Local energies of the spin-1 Heisenberg two-leg ladder with single-ion anisotropy and rhombic anisotropy

Each cell n ∈ ℤ has spins aₙ and bₙ of length 1 (ħ = 1), and

H = Σₙ [aₙ·aₙ₊₁ + bₙ·bₙ₊₁ + aₙ·bₙ + 2 [(aᶻₙ)² + (bᶻₙ)²] − 0.5 [(aˣₙ)² − (aʸₙ)² + (bˣₙ)² − (bʸₙ)²]].

Bound the ground-state energy per cell, e, by Barta's inequality with Jastrow functions.

Bounds are rounded outwards (lower ones down, upper ones and ⟨H⟩ up). Gaps come from the printed bounds.

Turning a₁, b₂, a₃, b₄, … by π about z leaves no positive off-diagonal element. The ground state is then nonnegative, so for any ψ > 0, e is an average of the local energy Hψ/ψ per cell over configurations, and at least its minimum. For spins of length s and z component m, put ψ = φ Π √binomial(2s, s + m). A step from m to m ± 1 then contributes s ∓ m in place of a square root. A pattern lists the sites in the order a₁, b₁, a₂, … and repeats. In patterns, +, 0 and − are m = 1, 0 and −1.

For φ = 1 the local energy is 6 on ++, 0.5 on +0, 2 on +−, −3 on 00, −3.75 on +0−+, −3.5 on +0−0 and −6 on +−−+, and a search of all patterns finds nothing lower than −6.

For φ = Πₙ u^((aᶻₙ)² + (bᶻₙ)²), lowering aᶻₙ and raising aᶻₙ₊₁ multiplies φ by u^(−2aᶻₙ + 2aᶻₙ₊₁ + 2); lowering bᶻₙ and raising bᶻₙ₊₁, by u^(−2bᶻₙ + 2bᶻₙ₊₁ + 2); lowering aᶻₙ and raising bᶻₙ, by u^(−2aᶻₙ + 2bᶻₙ + 2); lowering aᶻₙ twice, by 1; lowering bᶻₙ twice, by 1 (with the values before the move).

pattern | local energy | at u = 6/5
++ | 6 | 6.0000
+0 | 1.5 − u² | 0.0600
+− | 4 − 2u⁻² | 2.6111
00 | −3u² | −4.3200
+0−0 | −0.5 − 2u⁻² − u² | −3.3289
+−−+ | −6u⁻² | −4.1667

Each piece of the local energy depends on at most three consecutive spins, so a configuration is a path through overlapping words, and the lowest is a cycle. The table shows a few, including the lowest from a search of them all, the pattern 00, so e ≥ −4.32.

For φ = Πₙ u^((aᶻₙ)² + (bᶻₙ)²) v^(bᶻₙaᶻₙ₊₁), lowering aᶻₙ and raising aᶻₙ₊₁ multiplies φ by u^(−2aᶻₙ + 2aᶻₙ₊₁ + 2) v^(−bᶻₙ₋₁ + bᶻₙ); lowering bᶻₙ and raising bᶻₙ₊₁, by u^(−2bᶻₙ + 2bᶻₙ₊₁ + 2) v^(−aᶻₙ₊₁ + aᶻₙ₊₂); lowering aᶻₙ and raising bᶻₙ, by u^(−2aᶻₙ + 2bᶻₙ + 2) v^(−bᶻₙ₋₁ + aᶻₙ₊₁); lowering aᶻₙ twice, by v^(−2bᶻₙ₋₁); lowering bᶻₙ twice, by v^(−2aᶻₙ₊₁).

pattern | local energy | at u = 15/14, v = 6/5
++ | 7 − v⁻² | 6.3056
+0 | 2.5 − v − u² | 0.1520
+− | 5 − 2u⁻²v² − v² | 1.0512
00 | −3u² | −3.4439
++−− | 3 − 4u⁻²v² − v² | −3.4576
+−−+ | 1 − 6u⁻²v⁻² − v⁻² | −3.3241

With words of four spins, the search finds no cycle below the pattern ++−−, so e ≥ −3.4576.

For φ = Πₙ u^((aᶻₙ)² + (bᶻₙ)²) v^(aᶻₙbᶻₙ) w^(aᶻₙaᶻₙ₊₁ + bᶻₙbᶻₙ₊₁), lowering aᶻₙ and raising aᶻₙ₊₁ multiplies φ by u^(−2aᶻₙ + 2aᶻₙ₊₁ + 2) v^(−bᶻₙ + bᶻₙ₊₁) w^(−aᶻₙ₋₁ + aᶻₙ − aᶻₙ₊₁ + aᶻₙ₊₂ − 1); lowering bᶻₙ and raising bᶻₙ₊₁, by u^(−2bᶻₙ + 2bᶻₙ₊₁ + 2) v^(−aᶻₙ + aᶻₙ₊₁) w^(−bᶻₙ₋₁ + bᶻₙ − bᶻₙ₊₁ + bᶻₙ₊₂ − 1); lowering aᶻₙ and raising bᶻₙ, by u^(−2aᶻₙ + 2bᶻₙ + 2) v^(aᶻₙ − bᶻₙ − 1) w^(−aᶻₙ₋₁ + bᶻₙ₋₁ − aᶻₙ₊₁ + bᶻₙ₊₁); lowering aᶻₙ twice, by v^(−2bᶻₙ) w^(−2aᶻₙ₋₁ − 2aᶻₙ₊₁); lowering bᶻₙ twice, by v^(−2aᶻₙ) w^(−2bᶻₙ₋₁ − 2bᶻₙ₊₁).

pattern | local energy | at u = 13/16, v = 4/5, w = 4/5
++ | 7 − v⁻²w⁻⁴ | 3.1853
+0 | 3 − 0.5w⁻⁴ − w⁻² − u²w⁻¹ | −0.6084
+− | 5 − 2u⁻²vw⁻⁴ − v²w⁻⁴ | −2.4797
00 | −u²v⁻¹ − 2u²w⁻¹ | −2.4756
++−− | 3 − 4u⁻²v⁻²w³ − v⁻²w⁴ | −2.48734
+−−+ | 1 − 2u⁻²vw⁴ − 4u⁻²v²w³ − v²w⁴ | −2.2403
+−+−−+−+ | 3 − 2(u⁻²v + u⁻²v²w⁻¹) − v² | −2.48734

With words of seven spins, the search finds no cycle below the pattern ++−−, so e ≥ −2.4874.

A matrix-product state of bond dimension 32 gives e ≤ −2.076. Each row below optimizes one factor for every product of z components of its type and of even degree. Distances count places in the order above. The factors printed above were simplified, so a row of the same type can do better. A gap is the distance to −2.076 as a fraction of that bound's depth below the infinite-temperature energy of 8/3.

products | factors | e ≥ | gap | some lowest patterns | ⟨H⟩ in ψ | time
one site | 2 | −4.243 | 46% | 00, +−−+ | −1.154 | 0.01 s
pairs, distance ≤ 1 | 4 | −3.407 | 28% | 00, ++−−, +−−+ | −1.274 | 0.04 s
pairs, distance ≤ 2 | 6 | −2.460 | 8.1% | 00, ++−−, +−−+ | −1.999 | 0.07 s
pairs, distance ≤ 3 | 8 | −2.457 | 8.0% | 00, ++−−, +−−+ | −1.999 | 0.6 s
degree ≤ 4, distance ≤ 1 | 6 | −3.357 | 27% | 00, ++−−, +0−0 | −1.276 | 0.03 s
degree ≤ 4, distance ≤ 2 | 16 | −2.421 | 7.3% | 00, ++−−00, +00−−+ | −1.999 | 0.3 s

So local energies and that state give −2.421 ≤ e ≤ −2.076. The lower bound comes from the optimized factors of the row “degree ≤ 4, distance ≤ 2”, by a separate certificate that is not printed. For comparison, locally translation-invariant density matrices on five spins give e ≥ −2.310 (0.4 s), a gap of 0.234, which is 1.5 times narrower than the 0.345 of local energies. Altogether, with those density matrices, −2.310 ≤ e ≤ −2.076.